Bounds on ground-state correlations in the Kondo lattice model on the chain at n = 4/5

Spin-½ electrons move on an infinite one-dimensional lattice. Each site i also has a localized spin ½, labelled i′. The bonds are j–(j+1). Each site has two bonds.

  H = −Σ_bonds t T_ij + Σ_sites J_K S_i·S_i′,

with T_ij = Σ_σ (c†_iσ c_jσ + h.c.), n_i = n_i↑ + n_i↓ and S_i the spin at i. Here t = 1 and J_K = −8. There are n = 4/5 electrons per site, and e is the ground-state energy per site. What can be proved about ⟨S_0·S_0′⟩ and ⟨d_0⟩, with d_i = n_i↑ n_i↓, and about other local means, in any ground state averaged over the translations and point symmetries of H?

Bounds and proved ranges are rounded outwards (lower ends down, upper ends up), and a tiny safety margin can shift even round values. Percentages and ratios come from the printed numbers.

Averaging also over spin rotations changes none of the means bounded here. The state's expectation values (moments) have the given density, and obey four more kinds of constraint. Minimizing and maximizing a mean over all symmetric moments that do so is a semidefinite program, whose dual certifies the range.

Positivity: ⟨O†O⟩ ≥ 0 for every O on one bond, and for all linear combinations of the following. Operators are taken from windows: those of radius 0 to 3, counted in bonds, around the site 0 hold 1, 3, 5 and 7 sites. The largest supplies c_i; {b_i, S_i′ c_i}. That of radius 2 supplies S_i; {n_i, n_i², S_i S_i′}; c_i c_i; c†_i c_j; c_i c_j; ñ_i c_j; S_i c_j; c†_i c_j c_j; S_i S_j; c†_i c_j c_k; ñ_i c_l. Here a pair i, j is a bond; a triple i, j, k is any three connected sites; l is two bonds from i; ñ_i = n_i − 1; b_iσ = (2n_i,−σ − 1)c_iσ. Adjoints and all spin components are included, and an index may be primed. These involve 721 moments and give e ≥ −2.3016.

Energy: a ground state lies below every trial state. Uncorrelated sites, filled at random so as to minimize just the on-site terms, have energy −1.6. A Fermi sea among frozen local spins (hardly any net spin) gives e ≤ −2.1036. Matrix-product states of bond dimension 16, 40 and 100 give e ≤ −2.2172, −2.2212 and −2.2222, the last with Sᶻ = 1/10 per cell. So the moments' energy is held below −2.2222.

Stationarity: ⟨[H, O]⟩ = 0 for every number-conserving O. A search among O of low degree gave 16 independent equations with no new moments, raising the bound to −2.2980.

Stability: the state is a ground state of H − μN for some chemical potential μ, so ⟨O†[H − μN, O]⟩ ≥ 0. This is imposed for linear combinations of one-site operators from the window of radius 2. Since μ is unknown, they have to conserve N. For Hermitian O it is the sum rule ⟨[O, [H, O]]⟩ ≥ 0, and with X_ij = Σ_σ (c†_iσ c_jσ + h.c.) n_i,−σ:
  O = n_0 gives 2⟨T_01⟩ ≥ 0;
  O = d_0 gives 2⟨X_01⟩ ≥ 0;
  O = Sᶻ_0 gives (16/3)⟨S_0·S_0′⟩ + 0.5⟨T_01⟩ ≥ 0.

The table has the proved ranges as constraints are added, and then as some are weakened again.
constraints | ⟨S_0·S_0′⟩ | ⟨d_0⟩ | seconds
single bonds and energy | 0.0788 to 0.1981 | 0.003 to 0.204 | 0.1
positivity and energy | 0.1414 to 0.1930 | 0.013 to 0.110 | 4
+ stationarity | 0.1531 to 0.1824 | 0.032 to 0.088 | 4
+ stability | 0.1531 to 0.1824 | 0.032 to 0.088 | 4
all four, with the mean-field ceiling −2.1036 | 0.1346 to 0.1924 | 0.014 to 0.119 | 4
no energy ceiling | −0.0001 to 0.2001 | 0.000 to 0.401 | 3
no energy ceiling and no stability | −0.5932 to 0.2001 | 0.000 to 0.401 | 3
For ⟨S_0·S_0′⟩, stationarity narrows the range by 43%. With no ceiling it is 6.8 times as wide, and there stability cuts 75% of the range. For ⟨d_0⟩, stationarity narrows the range by 42%. With no ceiling it is 7.2 times as wide.

With all constraints, and P_ij = c†_i↑ c†_i↓ c_j↓ c_j↑ + h.c., the proved ranges are these, beside uncertified values.
mean | bonds apart | proved range | best trial state | mean field
⟨d_0⟩ | 0 | 0.032 to 0.088 | 0.053 | 0.047
⟨T_01⟩ | 1 | 0.763 to 0.998 | 0.857 | 0.757
⟨T_02⟩ | 2 | −0.125 to 0.435 | 0.224 | 0.212
⟨T_03⟩ | 3 | −0.501 to 0.270 | −0.135 | −0.202
⟨S_0·S_0′⟩ | 0 | 0.1531 to 0.1824 | 0.1706 | 0.1684
⟨S_0′·S_1′⟩ | 1 | −0.429 to 0.143 | −0.227 | −0.125
⟨S_0·S_1⟩ | 1 | −0.242 to −0.050 | −0.166 | −0.106
⟨S_0·S_2⟩ | 2 | −0.270 to 0.145 | 0.009 | −0.058
⟨S_0′·S_2′⟩ | 2 | −0.609 to 0.250 | 0.004 | −0.125
⟨S_0·S_3⟩ | 3 | −0.332 to 0.250 | 0.021 | 0.111
⟨S_0′·S_3′⟩ | 3 | −0.645 to 0.250 | 0.059 | 0.250
⟨n_0 n_1⟩ | 1 | 0.474 to 0.628 | 0.548 | 0.552
⟨n_0 n_2⟩ | 2 | 0.526 to 0.736 | 0.618 | 0.624
⟨n_0 n_3⟩ | 3 | 0.489 to 0.781 | 0.627 | 0.630
⟨P_01⟩ | 1 | 0.015 to 0.111 | 0.059 | 0.055
⟨P_02⟩ | 2 | −0.084 to 0.095 | 0.004 | 0.008

The sign of the spin correlation is antiferromagnetic for ⟨S_0·S_1⟩, and ferromagnetic for ⟨S_0·S_0′⟩, and left open for ⟨S_0′·S_1′⟩, ⟨S_0·S_2⟩, ⟨S_0′·S_2′⟩, ⟨S_0·S_3⟩ and ⟨S_0′·S_3′⟩. The ranges exclude the mean-field value of ⟨T_01⟩. The energy itself is known to 12% of the 0.6222 gained over the uncorrelated sites: −2.2980 ≤ e ≤ −2.2222.